Frustrating spins 1 on an 8-site fragment of the triangular lattice

All 8 sites have spin s = 1. H = Σ J Sᵢ·Sⱼ over 10 bonds:
J = 3 on 2–4, 4–7
J = 2 on 1–2, 2–3, 3–5, 5–8, 6–7, 7–8
J = x on 1–4, 4–6
As x rises from 0, bound the first point x* at which the ground state's total spin changes.

Bounds are rounded outwards (lower ones down, upper ones up), and the intercepts and slopes of the states' lines are rounded up. Percentages come from the printed bounds.

Write H = A + xB. For x ≤ 0, Lieb–Mattis applies to the sublattices {1,3,4,6,8} and {2,5,7}, of spins 5×1 = 5 and 3×1 = 3, so S = 2. Let E be the lowest energy with S = 2, and F that of the other 8 sectors. Certified diagonalization (<0.1 s) gives, at x = 0:
S | multiplets | energy ≥ | slope ⟨B⟩ ≤
0 | 91 | −21.081 | −0.049
1 | 232 | −22.508 | 0.869
2 | 280 | −23.805 | 1.812
3 | 238 | −20.690 | 1.751
4 | 154 | −16.098 | 1.666
5 | 76 | −9.997 | 1.553
The 3 sectors left out have energy ≥ −2.505.

Split B into solvable pieces, with S(…) summing spins:
  S₄·S(1,6) ≥ −1×(2 + 1) = −3
So B ≥ −3. By Weyl, F ≥ −22.508 − 3x while E's state at x = 0 gives E ≤ −23.804 + 1.812x, so x* ≥ 1.296/4.812 ≥ 0.269.

E and F are concave, so they lie above their chords and below their states' lines ⟨A⟩ + x⟨B⟩. The spin holds while one of E's lines is under F's chords, and has changed once one of F's lines is under E's chords. A coarse scan first finds the spin changed at x = 2, so start there.
x = 2: E ≥ −21.189 with line −20.282 − 0.453x, and F ≥ −21.795 (S = 1) with line −19.382 − 1.205x.
  −23.804 + 1.812x minus F's chord is −1.296 at 0 and 1.615 at 2, so x* ≥ 2×1.296/2.911 ≥ 0.89.
  −19.382 − 1.205x minus E's chord is 4.423 at 0 and −0.603 at 2, so x* ≤ 2×4.423/5.026 ≤ 1.77.
x = 1.5: E ≥ −21.397 with line −23.018 + 1.081x, and F ≥ −21.362 (S = 1) with line −22.133 + 0.515x.
  [0, 1.5] is safe: at worst, at 1.5, −21.396 < −21.362.
  −23.018 + 1.081x minus F's chord is −0.0345 at 1.5 and 0.939 at 2, so x* ≥ 1.5 + 0.5×0.0345/0.9735 ≥ 1.51.
  −19.382 − 1.205x minus E's chord is 0.2075 at 1.5 and −0.603 at 2, so x* ≤ 1.5 + 0.5×0.2075/0.8105 ≤ 1.63.
x = 1.7: E ≥ −21.223 with line −22.284 + 0.625x, and F ≥ −21.461 (S = 1) with line −19.73 − 1.018x.
  −23.018 + 1.081x minus F's chord is −0.0345 at 1.5 and 0.2807 at 1.7, so x* ≥ 1.5 + 0.2×0.0345/0.3152 ≥ 1.521.
  −19.73 − 1.018x minus E's chord is 0.14 at 1.5 and −0.2376 at 1.7, so x* ≤ 1.5 + 0.2×0.14/0.3776 ≤ 1.575.
x = 1.55: E ≥ −21.346 with line −22.876 + 0.988x, and F ≥ −21.379 (S = 0) with line −20.758 − 0.4x.
  −23.018 + 1.081x minus F's chord is −0.0345 at 1.5 and 0.03655 at 1.55, so x* ≥ 1.5 + 0.05×0.0345/0.07105 ≥ 1.5242.
  −20.758 − 0.4x minus E's chord is 0.039 at 1.5 and −0.032 at 1.55, so x* ≤ 1.5 + 0.05×0.039/0.071 ≤ 1.5275.

So 1.5242 ≤ x* ≤ 1.5275. The width is 0.22% of the lower end, and Weyl's bound reached 18% of that end. To first order in x, S = 1 would cross at (−22.508 + 23.805)/(1.812 − 0.869) ≈ 1.38. Classical spins start to cant near 1.20. Further diagonalization finds a ground state with S = 0 at x = 1.54; S = 1 at x = 2, 3, 4 and 6; S = 2 at x = 10; S = 0 at x = 20.